Moment hierarchy for a compass-type model on an eight-coordinated trigonal net, K = (−1, −0.6)

Spins 1/2 with Pauli matrices σ = (X, Y, Z) sit on an infinite eight-coordinated trigonal net. Its 3D cell has three sites (A1 to A3), and A2(1,0,0) is A2 shifted by (1,0,0) cells. Each cell's twelve bonds form two symmetry classes:
class 1, K₁ = −1: x-bonds A1–A2(1,0,0), A1–A2(−1,1,−1), A1–A3(−1,0,0), A1–A3(0,1,0), A2–A3, A2–A3(−1,0,1) (making separate nets)
class 2, K₂ = −0.6: y-bonds A1–A2, A1–A2(0,1,−1), A1–A3, A1–A3(−1,1,0), A2–A3(−1,0,0), A2–A3(0,0,1) (making a connected net)
H = Σ K σᵞᵢσᵞⱼ counts each bond once. Here γ is the bond's own axis. Bound the ground-state energy per site, e.

Bounds and proved ranges are rounded outwards (lower ends down, upper ends up), and a tiny safety margin can shift even round values. Gaps and percentages come from the printed numbers.

Let k₁, k₂ be the means of ⟨σᵞσᵞ⟩ over each class. Then e = −2k₁ − 1.2 k₂. Squares give a first bound. Products are symmetrized, so that anticommuting strings cancel, and a string outside H is bounded by ±1.
Call A1 site 0 and A2(1,0,0), A3(−1,0,0), A3(0,1,0), A2(−1,1,−1), A2, A3, A2(0,1,−1), A3(−1,1,0) sites 1 to 8, with T₁ = X₀X₁+X₀X₂+X₀X₃+X₀X₄ and T₂ = Y₀Y₅+Y₀Y₆+Y₀Y₇+Y₀Y₈. For V = −4.7 + T₁ + 0.6 T₂,
  0 ≤ V² = 22.09 − 9.4 T₁ − 5.64 T₂ + T₁² + 1.2 T₁T₂ + 0.36 T₂².
On average T₁ = 4k₁, T₂ = 4k₂, T₁² ≤ 16, T₁T₂ = 0 and T₂² ≤ 16, so −37.6 k₁ − 22.56 k₂ ≥ −43.85.
Multiplying by 5/94 gives e ≥ −2.3325.

Any state bounds e from above. These repeat a unit along the given cell vectors, perhaps with commuting or disjoint gates on top, so that interval arithmetic can evaluate them on the infinite lattice.
optimized unit | repeated by | e ≤
three unentangled spins | (1,0,0) (0,1,0) (0,0,1) | −2 + 10⁻⁶
three spins with 12 commuting gates exp(−iθSᶻSᶻ), one a bond, in local axes | (1,0,0) (0,1,0) (0,0,1) | −2.0449
one 15-site cluster | (2,0,1) (2,−1,0) (1,1,−1) | −2.0272
one 15-site cluster joined by three 4-site and one 3-site gate | (2,−1,0) (1,0,1) (0,2,−1) | −2.0342

The matrix ⟨P†Q⟩ over any list of operators is positive semidefinite in every state. A ground state averaged over symmetries keeps its energy, so entries can be equated under translations and 12 point operations, and many vanish or coincide by spin symmetries and time reversal. Optimizing over the remaining entries, or moments, is a semidefinite program, whose dual certificate is verified in interval arithmetic. The list is centred on A1, with 1 included, and reach is the sum of an operator's sites' distances from the centre, in bonds. For example, with A1, A2(1,0,0), A2, A3(−1,0,0) as sites 0 to 3, the matrix's real part includes
P \ Q | X₀ | X₁ | X₃ | iZ₀Y₂
X₀ | 1 | k₁ | k₁ | k₂
X₁ | k₁ | 1 | ⟨X₁X₃⟩ | 0
X₃ | k₁ | ⟨X₁X₃⟩ | 1 | 0
iZ₀Y₂ | k₂ | 0 | 0 | 1

rung | operators added (how many) | moments | e ≥ | relative gap to −2.0449 | uncertified k₁, k₂ | seconds
1 | X, Y, Z to reach 1 (27); H's own bond strings to reach 1 (8) | 19 | −2.3324 | 14% | 0.86, 0.51 | <0.1
2 | X, Y, Z to reach 4 (729); H's own bond strings to reach 4 (90) | 954 | −2.3324 | 14% | 0.86, 0.51 | 3
3 | other Pauli strings on bonds to reach 2 (112) | 1199 | −2.0526 | 0.38% | 0.97, 0.09 | 5
4 | other Pauli strings on bonds to reach 4 (720) | 3656 | −2.0521 | 0.35% | 0.97, 0.09 | 23

Starting from rung 3's −2.0526, each group of operators is either dropped or extended by one shell, and the extensions' gains were used to choose rung 4:
operators | e ≥ if dropped | next reach (how many) | moments | e ≥ if extended
X, Y, Z | −2.1474 | not run | – | –
H's own bond strings | −2.0526 | 5 (222) | 1922 | −2.0526
other Pauli strings on bonds | −2.3324 | 3 (464) | 2652 | −2.0521
Dropping other Pauli strings on bonds costs most, 0.2798 or 3634% of that rung's gap. Of the extensions that were run, that of other Pauli strings on bonds gains most, 0.0005 or 6.5% of that rung's gap.

Rung 4 raises the −2.3325 worked out above to −2.0521, with a separate certificate that isn't printed. So −2.0521 ≤ e ≤ −2.0449, which is 0.0449 to 0.0521 below the unentangled state's −2. Diagonalizing 15 sites with periods (2,0,1) (2,−1,0) (1,1,−1) gives an uncertified −2.0469. Minimizing and maximizing a mean under rung 3 and e ≤ −2.0449 bounds it too.
symmetry-averaged mean | rung 4, uncertified | best trial state | proved range
k₁ | 0.971 | 0.978 | 0.941 to 0.990
k₂ | 0.091 | 0.075 | 0.055 to 0.135

At other values of K₂, rung 3 and a state with commuting gates, its repeating unit and angles chosen afresh for each row, give these bounds, beside the rung's uncertified means:
K₂ | e ≥ | e ≤ | relative gap | k₁ | k₂
−1.2 | −2.5311 | −2.5024 | 1.1% | 0.16 | 0.92
−1 | −2.2036 | −2.1221 | 3.8% | 0.58 | 0.52
−0.8 | −2.0990 | −2.0798 | 0.92% | 0.93 | 0.15
−0.4 | −2.0227 | −2.0199 | 0.14% | 0.99 | 0.06
−0.2 | −2.0056 | −2.0049 | 0.035% | 1.00 | 0.03
0.2 | −2.0056 | −2.0049 | 0.035% | 1.00 | −0.03